Branching on symmetry in a 2-RDM bound: 8 electrons in 8 orbitals of triplet silylacetylene

Triplet silylacetylene (C₂H₄Si, SMILES C#C[SiH3], with its heavy atoms numbered from the left). Bond lengths in Å: C1–C2 1.21; Si–H5, Si–H7 1.49. We keep 8 electrons in 8 delocalized ROHF/def2-SVP orbitals of the triplet, named by their main parts, and freeze the other 22. Filled in the mean field: 1 = σ(Si–H5) + σ(Si–H7), 2 = σ(Si–H5) − σ(Si–H7), 3 = π(C1–C2). Half filled: 4 = s(H5) − s(H6) + s(H7), 5 = p(Si). Empty: 6 = σ*(Si–H5) + σ*(Si–H7), 7 = π*(C1–C2), 8 = σ*(Si–H5) − σ*(Si–H7).

H = Σ h_pq E_pq + ½ Σ (pq|rs)(E_pq E_rs − δ_qr E_ps), where E_pq = a_p†a_q + b_p†b_q, and a and b annihilate up and down electrons. Our bounds are for this finite model, defined by these rounded integrals, with h_pq = h_qp, (pq|rs) = (qp|rs) = (rs|pq) and all others zero. Repulsion integrals under 8 were replaced by their mean field. All energies are in millihartree.
h11 = −2726, h22 = −2527, h33 = −1995, h44 = −2349, h55 = −2158, h66 = −2052, h77 = −1637, h88 = −1797, h14 = 25, h16 = −161, h28 = −107, h35 = −120, h37 = 197, h46 = 16, h57 = −81
(11|11) = 426, (11|22) = 358, (11|33) = 173, (11|44) = 381, (11|55) = 322, (11|66) = 381, (11|77) = 180, (11|88) = 364, (22|22) = 409, (22|33) = 195, (22|44) = 337, (22|55) = 299, (22|66) = 351, (22|77) = 200, (22|88) = 402, (33|33) = 458, (33|44) = 190, (33|55) = 216, (33|66) = 197, (33|77) = 468, (33|88) = 198, (44|44) = 380, (44|55) = 280, (44|66) = 356, (44|77) = 198, (44|88) = 340, (55|55) = 338, (55|66) = 319, (55|77) = 221, (55|88) = 310, (66|66) = 375, (66|77) = 205, (66|88) = 367, (77|77) = 506, (77|88) = 203, (88|88) = 417
(12|12) = 100, (14|14) = 98, (15|15) = 39, (16|16) = 56, (18|18) = 34, (24|24) = 92, (25|25) = 13, (26|26) = 44, (28|28) = 71, (35|35) = 20, (37|37) = 126, (46|46) = 63, (48|48) = 48, (56|56) = 40, (57|57) = 20, (58|58) = 13, (68|68) = 93
(11|14) = −47, (11|16) = 23, (11|28) = 24, (11|35) = 29, (11|37) = −25, (11|46) = 18, (11|57) = 37, (22|14) = 56, (22|16) = 9, (22|28) = −24, (22|35) = 27, (22|37) = −31, (22|46) = −46, (22|57) = 26, (33|14) = 21, (33|16) = 17, (33|28) = 12, (33|35) = −43, (33|37) = −17, (33|57) = −43, (44|14) = −44, (44|16) = −18, (44|35) = 22, (44|37) = −34, (44|46) = 24, (44|57) = 25, (55|16) = 52, (55|28) = 39, (55|35) = 29, (55|37) = −25, (55|57) = 29, (66|14) = −17, (66|16) = 18, (66|35) = 29, (66|37) = −35, (66|57) = 32, (77|14) = 21, (77|16) = 19, (77|28) = 13, (77|35) = −44, (77|37) = −17, (77|46) = 11, (77|57) = −47, (88|14) = 46, (88|16) = 16, (88|28) = −25, (88|35) = 29, (88|37) = −33, (88|46) = −45, (88|57) = 28
(12|24) = 90, (12|26) = −38, (12|48) = −49, (12|68) = 89, (14|16) = 8, (14|28) = −33, (14|46) = −63, (15|17) = 9, (15|56) = 36, (15|67) = 10, (16|28) = 44, (16|35) = 8, (16|57) = 9, (17|56) = 8, (18|24) = −17, (18|26) = 30, (18|48) = 24, (18|68) = −10, (24|26) = −49, (24|48) = −53, (24|68) = 85, (25|58) = 11, (26|48) = 43, (26|68) = −43, (28|46) = 40, (35|37) = −25, (35|57) = 17, (37|57) = −24, (48|68) = −54, (56|67) = 10

We want a narrow window on the energy E of the lowest triplet. Does symmetry help more than further positivity conditions? The variational 2-RDM (two-electron reduced density matrix) lower bound, or bootstrap, is a semidefinite program. Its unknowns are the one- and two-body moments (expectation values), and it minimizes ⟨H⟩ under conditions that the true state meets. The moments that it finds, the minimizer, need not be those of any state. They can be taken real, and averaged over spin rotations and the changes of orbitals' signs that leave H unchanged. For an open shell, averaging over rotations makes the program smaller but the bound weaker. We start with the sum rules ⟨N⟩ = 8, ⟨E_pq N⟩ = 8⟨E_pq⟩ and ⟨S²⟩ = 2, and with ⟨O†O⟩ ≥ 0 for every O that removes two electrons (the P condition), adds two (Q) or moves one (G). Our plan from the start is to branch on a symmetry. In the first step we compare that with some cheap conditions, and then we set a target for the gap. At each later step we try further conditions, going on to larger ones, up to a limit, if none gains much. We shortlist them by their results, and from that list keep the cheapest that meets the target, or else the cheapest that gains at least half as much as the best.

For orbital 1, say, α1 = a1†a1, β1 = b1†b1, α1′ = 1 − α1, n1 = E11, m1 = 2 − n1, q1 = n1 − 1, S1 is its spin, and s1 and d1 project on single and double occupation. A configuration lists the number of electrons in each orbital. The upper bound comes from a trial state, here the lowest triplet eigenvector, at −11554.919. Its main configurations, with their weights rounded down, are 22211000 93.3%, 22011020 2.1%, 12211100 1.2%, 21211001 0.64%, 22111010 0.41%, 20221100 0.39%. Numbers are computed in floating point unless they are called proved. Proved bounds are rounded outwards. Unproved energies and gains can be off by 1 in their last digit, as we round them so that they add up. Working uses the printed numbers, an expectation value given without working uses the unrounded moments, and a 0 may be a small number rounded.

Step 1. P, Q and G give −11577.671, which leaves a gap of 22.752. We show a few of the moments, rounded, in units of 10⁻³. We mostly pick ones that differ a lot from the trial state's, or that a test below depends on.
moment | meaning | trial state | minimizer
d7 | π*(C1–C2) doubly occupied | 24 | 34
q4 | excess electrons in orbital 4 | 3 | 131
q5 | excess electrons in p(Si) | 1 | −109
s4 | orbital 4 singly occupied | 992 | 863
S4·S7 | spin correlation of orbital 4 and π*(C1–C2) | 1 | 18
E61 | an electron from orbital 1 to orbital 6 | 11 | 27
E73² | a pair from π(C1–C2) to π*(C1–C2) | −295 | −352
Against the trial state, the minimizer changes the terms of H that move no electrons by +20.95. Among the others, it saves most on moving an electron from orbital 1 to orbital 6 (−7.68), then a pair from π(C1–C2) to π*(C1–C2) (−7.20), then two electrons from orbitals 2 and 4 to orbitals 6 and 8 (−5.88).

To find the numbered tests, we scan thousands of simple inequalities at the minimizer, and pick a few that it breaks, favouring short ones with a large estimated gain.

(1) W = S6·S7 − 3 S4·S7 vanishes unless π*(C1–C2) has an unpaired electron. If only orbital 6 has one too, W ≥ −¾, and if only 4 has, W ≥ −¾. If both have, W is −½ in the quartet and ½ ± ½√13 in the doublets. So, rounding down, W ≥ −(11/8) s7.
⟨(11/8) s7 + S6·S7 − 3 S4·S7⟩ = (11/8)(8) + (−1) − 3(18) = −44, which is impossible. The trial state gives 5.2.

Erdahl's T1 condition is ⟨O†O + OO†⟩ ≥ 0 for any sum O of products of three annihilators. The three-body terms cancel. T2 is like T1, but for products of a creator followed by two annihilators. T2′ extends T2 by letting each of its two squares add its own single annihilators, on any of the same orbitals, to O. Three sets in braces give the orbitals for each of O's three factors. We can ask that a few orbitals have a positive reduced density matrix, with only the electron numbers and spins that the other orbitals can complete. Its higher moments are new unknowns, shared with any other condition on those orbitals.
A condition's cost is its number of Lagrange multipliers: one for an equation or inequality, and r(r + 1)/2 for each spin block with r rows, which makes 6304 for P, Q and G. Its least eigenvalue is that of its matrix at the current minimizer, in the moments' units, with a row for each distinct product of operators. Its gain is the rise in the bound when we add it and solve again. A density matrix has a row for each allowed state. Higher moments are chosen to make the least eigenvalue as large as possible, even where kept conditions share them.
To search for good orbitals for a type of condition, we estimate the gains of many choices, solve with up to three of the most promising, and list the best. Other candidates may just take the orbitals of a numbered test. In all we solve with 9 conditions, and list 6.
condition | cost | least eigenvalue | gain
density matrix of {4,6,7} | 105 | −1.9 | 1.705
density matrix of {3,4,7} | 105 | −2.1 | 2.004
density matrices of {2,4,7}, {3,4,7} and {4,5,7} | 315 | −2.1 | 2.297
(1) for every choice of orbitals | 336 | – | 1.165
T2′ on {5,7}†{4,6}{1,6,7} | 583 | −21 | 2.423
T1 on {3,5}{3,7,8}{2,3,4,5} | 606 | −23 | 4.089

Now consider symmetry. Every term of H changes the number of electrons in {2,8}, {1,4,6} or {3,5,7} by an even amount, so an eigenstate can be taken to have a definite parity there, which is that of the number of singly occupied orbitals.
{2,8} is even in the trial state, which requires −s2 + s8 = 0. The minimizer has ⟨−s2 + s8⟩ = −22 + 14 = −8, which shows that it mixes in the other parity.
{1,4,6} is odd in the trial state, which requires four inequalities. The minimizer does worst on −1 + s1 + s4 + s6 ≥ 0, with ⟨−1 + s1 + s4 + s6⟩ = −1000 + 13 + 863 + 11 = −113, which shows that it mixes in the other parity.
{3,5,7} is odd in the trial state, which requires four inequalities. The minimizer does worst on −1 + s3 + s5 + s7 ≥ 0, with ⟨−1 + s3 + s5 + s7⟩ = −1000 + 25 + 888 + 8 = −79, which shows that it mixes in the other parity.

We can add the density matrix of such a set with both parities, or branch: solve once with only its even states and once with only its odd ones, and take the lower of the two bounds.
orbitals | both parities | even | odd | gain
{2,8} | −11577.646 | −11577.301 | −11428.157 | 0.370
{1,4,6} | −11574.953 | −11528.322 | −11569.072 | 8.599
{3,5,7} | −11575.472 | −11493.561 | −11571.742 | 5.929
As planned, we branch. Going by the table, we pick {1,4,6}, which gains more than the best of the conditions above, though we put a low cap on their cost. The density matrix with both parities already gives 2.718 of that gain. Adding all of T1 instead would gain 16.542 at a cost of 15792. The even branch is already above the trial state, so only the odd one needs more work, and its gap is 14.153. We set a target of 2. From now on, a density matrix keeps only the states that can occur in that branch.

Step 2. The unit is now 10⁻⁴.
moment | meaning | trial state | minimizer
m2m3 | holes in orbital 2 times holes in π(C1–C2) | 16 | 553
m2n7 | holes in orbital 2 times electrons in π*(C1–C2) | 16 | 552
S2·S5 | spin correlation of orbital 2 and p(Si) | 18 | 77
E61 | an electron from orbital 1 to orbital 6 | 114 | 163
E65² | a pair from p(Si) to orbital 6 | 0 | −107

(2) The spin of p(Si) can couple to orbital 2 only while that holds one electron, and S2·S5 is −¾ in a singlet and ¼ in a triplet. So S2·S5 ≤ ¼ s2.
⟨¼ s2 − S2·S5⟩ = ¼(23) − 77 ≈ −71, which is impossible. The trial state gives 14.7.

(3) An orbital that is empty or doubly occupied acts as a spin ½ (Anderson's pseudospin), which adding a pair flips. W = ¼[(n5 − 1)(n6 − 1) − (E56² + E65²)] is a product of the pseudospins of p(Si) and orbital 6. It is ¼ or −¾ if neither is singly occupied, and otherwise 0. So W ≤ ¼(1 − s5).
⟨¼(1 − s5) − W⟩ = ⟨¼ + ¼ q5 − ¼ s5 − ¼ q5n6 + ½ E65²⟩ = 2500 + ¼(−17) − ¼(9877) − ¼(8) + ½(−107) = −29, which is impossible. The trial state gives 10.5. Mixing in 29/39.5 ≈ 73% of the trial state would repair it, so alone it can close at most that much of the gap.

Braces limit O to some orbitals. Doublet or quartet limits O to that spin.
We solve with 20 conditions, and list 12.
condition | cost | least eigenvalue | gain
(3) alone | 1 | – | 0.084
density matrix of {2,5} | 15 | −36 | 0.330
(2) for every choice of orbitals | 56 | – | 0.826
T2′ on {2,5} | 81 | −93 | 0.302
quartet T2 on {2,4,8}†{2,6,8}{4,6,8} | 171 | −61 | 1.419
T2 on {2,3,5,7}†{2}{5,8} | 172 | −91 | 0.520
T1 on {2,4,6,8} | 220 | −55 | 1.799
quartet T2 on {2,4,6,8} | 300 | −63 | 1.679
T1 on {3,5}{3,7,8}{2,3,4,5} | 606 | −112 | 0.825
T1 on {1,2,4,6,8} | 875 | −61 | 4.243
density matrix of {2,4,6,8} | 943 | −1.8 | 4.159
quartet T2 on {1,2,4,6,8} | 1275 | −71 | 3.139
We keep T1 on {1,2,4,6,8}, and the gap falls to 9.910.

Step 3.
moment | meaning | trial state | minimizer
s5 | p(Si) singly occupied | 9966 | 9715
m2n7 | holes in orbital 2 times electrons in π*(C1–C2) | 16 | 402
m3n7 | holes in π(C1–C2) times electrons in π*(C1–C2) | 1002 | 1129
S3·S4 | spin correlation of π(C1–C2) and orbital 4 | 10 | 104
E61 | an electron from orbital 1 to orbital 6 | 114 | 120

(4) X = β4 + α7 − α3′ takes integer values, so X(X − 1) ≥ 0.
⟨½X(X − 1)⟩ = ⟨α3′ − α3′β4 − α3′α7 + β4α7⟩ = 309 − 206 − 280 + 130 = −47, which is impossible. The trial state gives 15.4. So alone it can close at most 47/62.4 ≈ 75% of the gap.

We solve with 21 conditions, and list 12. From a long list like this one we also drop some at random, but never the best of all.
condition | cost | least eigenvalue | gain
(4) alone | 1 | – | 0.162
density matrix of {3,4,7} | 105 | −12 | 0.255
T1 on {3,4,5,7} | 220 | −119 | 0.520
T2′ on {3,4,7} | 606 | −128 | 0.242
quartet T2 on {1,3,5,6,7} | 1275 | −68 | 0.475
quartet T2 on {1,2,4,6,8} | 1275 | −23 | 0.746
T1 on {1,3,4,5,6,7} | 2695 | −129 | 2.080
T2′ on {1,4,5,6} | 2928 | −213 | 1.454
T2 on {1,3,4,6,7,8}†{3,4,7}{3,5,7} | 4236 | −130 | 1.184
T1 on {1,2,3,5,6,7,8} | 6958 | −74 | 2.421
T2 on {1,3,4,6,7}†{1,3,5,7}{1,3,4,5,7} | 8535 | −145 | 1.570
T2′ on {1,4,5,6,8} | 10455 | −224 | 2.441
We keep T1 on {1,3,4,5,6,7}, and the gap falls to 7.830.

Step 4.
moment | meaning | trial state | minimizer
d8 | orbital 8 doubly occupied | 26 | 51
m2m3 | holes in orbital 2 times holes in π(C1–C2) | 16 | 359
m2n7 | holes in orbital 2 times electrons in π*(C1–C2) | 16 | 403
S5·S8 | spin correlation of p(Si) and orbital 8 | 17 | 51
E61 | an electron from orbital 1 to orbital 6 | 114 | 141
Against the trial state, the minimizer changes the terms of H that move no electrons by +9.86. Among the others, it saves most on moving an electron from orbital 1 to orbital 6 (−3.71), then two electrons from orbitals 2 and 4 to orbitals 6 and 8 (−1.99), then a pair from orbital 2 to orbital 8 (−1.47).

(5) The spin of p(Si) can couple to orbital 8 only while that holds one electron. So S5·S8 ≤ ¼ s8.
⟨¼ s8 − S5·S8⟩ = ¼(108) − 51 = −24, which is impossible. The trial state gives 15.7. So alone it can close at most 24/39.7 ≈ 60% of the gap.

A triangle inequality says that the probabilities of an occupation pattern on three spin orbitals and of its opposite have a nonnegative sum.
We solve with 10 conditions, and list 9.
condition | cost | least eigenvalue | gain
(5) alone | 1 | – | 0.104
all triangle inequalities | 1120 | −6.6 | 0.002
density matrices of {1,4,5,6} and {2,5,6,8} | 1195 | −6.0 | 2.272
T1 on {1,2,4,5,6,7,8} | 6958 | −65 | 1.595
T2′ on {1,4,5,6,8} | 10455 | −104 | 1.808
T2′ on {1,2,4,5,6} | 10455 | −109 | 1.870
quartet T2 on {1,2,3,4,6,7,8} | 10878 | −27 | 0.742
all of T1 | 15792 | −70 | 2.126
T2′ on {1,2,4,5,6,8}†{1,2,4,5,6}{1,2,4,5,8} | 27531 | −128 | 4.889
We keep T2′ on {1,2,4,5,6,8}†{1,2,4,5,6}{1,2,4,5,8}, and the gap falls to 2.941.

Step 5.
moment | meaning | trial state | minimizer
m2m3 | holes in orbital 2 times holes in π(C1–C2) | 16 | 362
m2n7 | holes in orbital 2 times electrons in π*(C1–C2) | 16 | 363
S2·S3 | spin correlation of orbital 2 and π(C1–C2) | 0 | 50
S3·S8 | spin correlation of π(C1–C2) and orbital 8 | 0 | 20
E61 | an electron from orbital 1 to orbital 6 | 114 | 116

(6) While π(C1–C2) holds one electron, the other orbitals have spin ½ or 3/2, to make 1 in all. Then S3·S = ½(S² + S3² − (S − S3)²) is 1 or −½. So S3·S ≤ s3.
⟨S3·S⟩ = ⟨¾ s3 + S1·S3 + S2·S3 + S3·S4 + S3·S5 + S3·S6 + S3·S7 + S3·S8⟩ = ¾(72) + 4 + 50 + 13 + (−30) + 3 + 13 + 20 = 127
⟨s3 − S3·S⟩ = 72 − 127 = −55, which is impossible. The trial state gives 13.9. So alone it can close at most 55/68.9 ≈ 80% of the gap.

(7) This tests the spins and occupations of orbital 2, π(C1–C2) and π*(C1–C2) with the T2 operators u = a2†a3a7, v = b2†b3a7 and w = b2†a3b7, writing (u,v) for ⟨u†v + vu†⟩.
(u,u) = ⟨α2′α3α7 + α2α3′α7′⟩ = ⟨α3′ − α2′α3′ + α2′α7 − α3′α7⟩ = 289 − 107 + 82 − 257 = 7
(v,v) = ⟨β2′β3α7 + β2β3′α7′⟩ = ⟨β3′ − β2′β3′ + β2′α7 − β3′α7⟩ = 289 − 107 + 99 − 266 = 15
(w,w) = ⟨β2′α3β7 + β2α3′β7′⟩ = ⟨α3′ − β2′α3′ + β2′β7 − α3′β7⟩ = 289 − 74 + 82 − 266 = 31
(u,v) = ⟨a2†b3†b2a3⟩ = −33
(u,w) = ⟨a2†b7†b2a7⟩ = −17
(v,w) = ⟨−a3†b7†b3a7⟩ = 8
For O = 3u + 2v + w, (O,O) = 9(7) + 4(15) + 31 + 12(−33) + 6(−17) + 4(8) = −312, which is impossible. The trial state gives 337.

We solve with 12 conditions, and list 10.
condition | cost | least eigenvalue | gain
(6) alone | 1 | – | 0.086
T2 on {2}†{3}{7} | 4 | −23 | 0.023
(6) for every choice of orbitals | 8 | – | 0.163
density matrix of {2,3,5,7} | 943 | −2.2 | 0.505
density matrices of {1,4,5,6} and {2,5,6,8} | 1195 | −0.84 | 0.193
quartet T1 | 1596 | −2.4 | 0.001
T2′ on {2,3,5,7} | 2928 | −158 | 0.346
all of T1 | 15792 | −43 | 0.392
quartet T2 | 25200 | −33 | 0.348
T2 on {1,2,3,6,7,8}†{2,3,6,7,8}{1,2,3,4,5,7,8} | 63975 | −139 | 0.633
The last addition has cut the gain of the density matrices of {1,4,5,6} and {2,5,6,8} from 2.272 to 0.193. We keep the density matrix of {2,3,5,7}, and the gap falls to 2.436.

Step 6.
moment | meaning | trial state | minimizer
m1m3 | holes in orbital 1 times holes in π(C1–C2) | 13 | 145
m3n6 | holes in π(C1–C2) times electrons in orbital 6 | 18 | 148
n7n8 | electrons in π*(C1–C2) times electrons in orbital 8 | 10 | 77
S7·S8 | spin correlation of π*(C1–C2) and orbital 8 | 0 | 19
E61 | an electron from orbital 1 to orbital 6 | 114 | 111

(8) This tests the amplitude for moving an electron from π(C1–C2) to p(Si) with the T2 operators u = a8†a3a7, v = b8†a3b7, w = a8†a5a7 and x = b8†a5b7.
(u,u) = ⟨α3α7α8′ + α3′α7′α8⟩ = ⟨α7 − α3′α7 + α3′α8 − α7α8⟩ = 280 − 256 + 15 − 25 = 14
(v,v) = ⟨α3β7β8′ + α3′β7′β8⟩ = ⟨β7 − α3′β7 + α3′β8 − β7β8⟩ = 280 − 264 + 29 − 25 = 20
(w,w) = ⟨α5α7α8′ + α5′α7′α8⟩ = ⟨α8 + α5α7 − α5α8 − α7α8⟩ = 100 + 130 − 57 − 25 = 148
(x,x) = ⟨α5β7β8′ + α5′β7′β8⟩ = ⟨β8 + α5β7 − α5β8 − β7β8⟩ = 100 + 148 − 41 − 25 = 182
(u,v) = ⟨a7†b8†b7a8⟩ = −12
(u,w) = ⟨a5†a3α7 − a5†a3α8⟩ = 40 − (−13) = 53
(u,x) = 0
(v,w) = 0
(v,x) = ⟨a5†a3β7 − a5†a3β8⟩ = 34 − (−25) = 59
(w,x) = ⟨a7†b8†b7a8⟩ = −12
For O = 4u + 3v − w − x, (O,O) = 16(14) + 9(20) + 148 + 182 + 24(−12) − 8(53) − 8(0) − 6(0) − 6(59) + 2(−12) = −356, which is impossible. The trial state gives 325. So alone it can close at most 356/681 ≈ 52% of the gap.

condition | cost | least eigenvalue | gain
(8) alone | 1 | – | 0.033
quartet T1 | 1596 | −4.1 | 0.000
quartet T2 | 25200 | −8.8 | 0.067
T2′ on {1,3,4,5,6,7} | 30201 | −104 | 1.090
We keep T2′ on {1,3,4,5,6,7}, and the gap falls to 1.346.

That meets the target. Without branching, the same additions and the density matrix of {1,4,6} with both parities would leave 2.051. For comparison, the odd branch would leave 5.704 with all of T1 at a cost of 15792, or 0.654 with all of T2′ at a cost of 164856.

For the member of the multiplet with Sz = S, which S₊ annihilates, instead of the average over rotations, P, Q and G alone would cost 18200 and leave an energy gap of 4.288.

For the conditions that we kept, the Lagrange multipliers write H as a constant plus terms with nonnegative expectation values (a sum-of-squares certificate, too long to print). Rounding them and the trial state, checking in exact arithmetic and rounding the result outwards proves that the even branch is at least −11528.322, and that −11556.265 ≤ E ≤ −11554.918.
Evaluating the certificate in the trial state shows where the remaining gap is, rounded so as to add up: 0.026 in P, 0.063 in Q, 0.168 in G, 0.044 in the density matrix of {1,4,6}, 0.053 in T1 on {1,2,4,6,8}, 0.020 in T1 on {1,3,4,5,6,7}, 0.603 in T2′ on {1,2,4,5,6,8}†{1,2,4,5,6}{1,2,4,5,8}, 0.029 in the density matrix of {2,3,5,7} and 0.340 in T2′ on {1,3,4,5,6,7}.